The Ising ferromagnet in a field on a three-dimensional net with coordination 3, 4 and 6, from its Lee–Yang zeros

The infinite net has sites A to E in each cell (r₁,r₂,r₃). The bonds are A–B, A–B(−1,0,0), A–C, A–D(0,−1,0), B–B(0,0,1), B–C, B–E(0,−1,0), C–D, C–E, D–E(−1,0,0) and their translates, where a bare letter means cell 0. Relative to all spins up, each bond of unlike spins has weight u = e^(−2βJ) = 3/5, and each down spin z = e^(−2βh) = 1/2. Bound p = lim (ln Z)/N per site.

Bounds are rounded outwards (lower ones down, upper ones up), and the table's gaps come from the printed numbers.

By Lee and Yang all zeros lie at z = e^(iθ), so p is the mean of g(x) = ½ ln(1/4 + (1/2)x) over x = 2 − 2cos θ in [0, 4], and g's derivatives alternate in sign. The cluster expansion p = Σ bₖzᵏ gives cₖ = ⟨cos kθ⟩ = −k bₖ, and then ⟨x⟩ = 2 − 2c₁, ⟨x²⟩ = 6 − 8c₁ + 2c₂, and so on.

A cell has two sites of coordination 3, two sites of coordination 4 and one site of coordination 6, ten bonds, one triangle and one four-ring. Expanding the density of down spins on Weitz's tree of self-avoiding walks gives, per cell of five sites:
5b₁ = 2u³ + 2u⁴ + u⁶, so c₁ ≈ −0.1476
5b₂ = u⁴ + 3u⁵ − u⁶ − 2u⁷ + u⁸ − u⁹ − 2u¹⁰ − (3/2)u¹², so c₂ ≈ −0.1006
5b₃ = 4u⁶ + 2u⁷ − 9u⁸ − (1/3)u⁹ + 5u¹⁰ − 7u¹¹ − (1/3)u¹² + 3u¹³ − 8u¹⁴ + 3u¹⁵ + 6u¹⁶ + (10/3)u¹⁸, so c₃ ≈ −0.05597
5b₄ = 2u⁷ + (21/2)u⁸ − 11u⁹ − (49/2)u¹⁰ + 25u¹¹ + (11/2)u¹² − 30u¹³ + 25u¹⁴ − 8u¹⁵ − (77/2)u¹⁶ + 47u¹⁷ + (41/2)u¹⁸ − 15u¹⁹ + 30u²⁰ − 10u²¹ − 21u²² − (35/4)u²⁴, so c₄ ≈ −0.04119
5b₅ = u⁸ + 12u⁹ + 13u¹⁰ − 67u¹¹ − 16u¹² + 121u¹³ − 70u¹⁴ − (258/5)u¹⁵ + 119u¹⁶ − 202u¹⁷ + 369u¹⁹ − (673/5)u²⁰ − 78u²¹ + 238u²² − 213u²³ − 147u²⁴ + 75u²⁵ − 106u²⁶ + 35u²⁷ + 78u²⁸ + (126/5)u³⁰, so c₅ ≈ −0.03346
The next cₖ are about −0.0305, −0.0275, −0.0235, −0.0196, −0.0166.

For k = 0, 1, …, the moments mₖ = ⟨xᵏ⟩ begin 1, 179308/78125, then about 6.97929, 23.3314, 81.7054, 294.107. The means of (4 − x)xᵏ begin 133192/78125, then about 2.20128, 4.58575, 11.6203, 32.7143. These means, and the rules and series below, use the unrounded cₖ.

A Gauss, Radau or Lobatto rule replaces the spectrum by a few weighted nodes with the same moments up to order K, fixing none, one or both ends of x's range as nodes. The others are the roots of a polynomial that is orthogonal under the weight which vanishes at those ends. The rule integrates a Hermite interpolant of g, whose remainder has one sign, so rules with a node at 0 give lower bounds and the others upper bounds.
K = 1: Lobatto gives 0.4262 g(0) + 0.5738 g(4) ≈ −0.2954 + 0.2327, so p ≥ −0.063.
   Gauss gives g(2.295), so p ≤ 0.168.
K = 2: Radau gives 0.2452 g(0) + 0.7548 g(3.041) ≈ −0.1700 + 0.2156, so p ≥ 0.045.
   Radau gives 0.6294 g(1.291) + 0.3706 g(4) ≈ −0.0347 + 0.1503, so p ≤ 0.116.
K = 3: Lobatto gives 0.1620 g(0) + 0.5513 g(2.083) + 0.2867 g(4) ≈ −0.1123 + 0.0705 + 0.1162, so p ≥ 0.074.
   Gauss, from the roots of x² − 4.2725x + 2.8268, gives 0.4397 g(0.8184) + 0.5603 g(3.454) ≈ −0.0916 + 0.1909, so p ≤ 0.100.
K = 4: Radau, from the roots of x² − 5.10266x + 5.35109, gives 0.1157 g(0) + 0.4240 g(1.475) + 0.46026 g(3.6275) ≈ −0.0802 − 0.0027 + 0.1667, so p ≥ 0.0838.
   Radau, from the roots of x² − 3.269x + 1.531, gives 0.32806 g(0.5665) + 0.44577 g(2.702) + 0.22617 g(4) ≈ −0.1031 + 0.1049 + 0.0917, so p ≤ 0.0935.

Gaps are relative to the last row's midpoint, p ≈ 0.0897, and K = 9 is skipped.
K | p ≥ | p ≤ | gap/p
5 | 0.0873 | 0.0913 | 4.5%
6 | 0.0887 | 0.0904 | 1.9%
7 | 0.08926 | 0.08996 | 0.78%
8 | 0.08949 | 0.08981 | 0.36%
10 | 0.089643 | 0.089703 | 0.067%
These rules and 10 exact moments took 6 s. Up to K = 1 the lower rules don't beat the trivial p ≥ 0. The cluster expansion begins with about 0.073786 + 0.012580 + 0.0023322 + 0.00064364 ≈ 0.08934. Over a range of z, K = 8 gives:
z | p ≥ | p ≤
1/10 | 0.015280 | 0.015281
1/4 | 0.040377 | 0.040378
1/2 | 0.08949 | 0.08981
3/4 | 0.1475 | 0.1566
9/10 | 0.172 | 0.214

The magnetization is M = ⟨(3/4)/(1/4 + (1/2)x)⟩. That function's derivatives have the opposite signs, so the K = 10 rules swap sides and give 0.7786 ≤ M ≤ 0.7800. Using only |cₖ| ≤ 1 beyond order 10 would leave a gap of 0.00016 in p, 2.7 times the one in the row K = 10.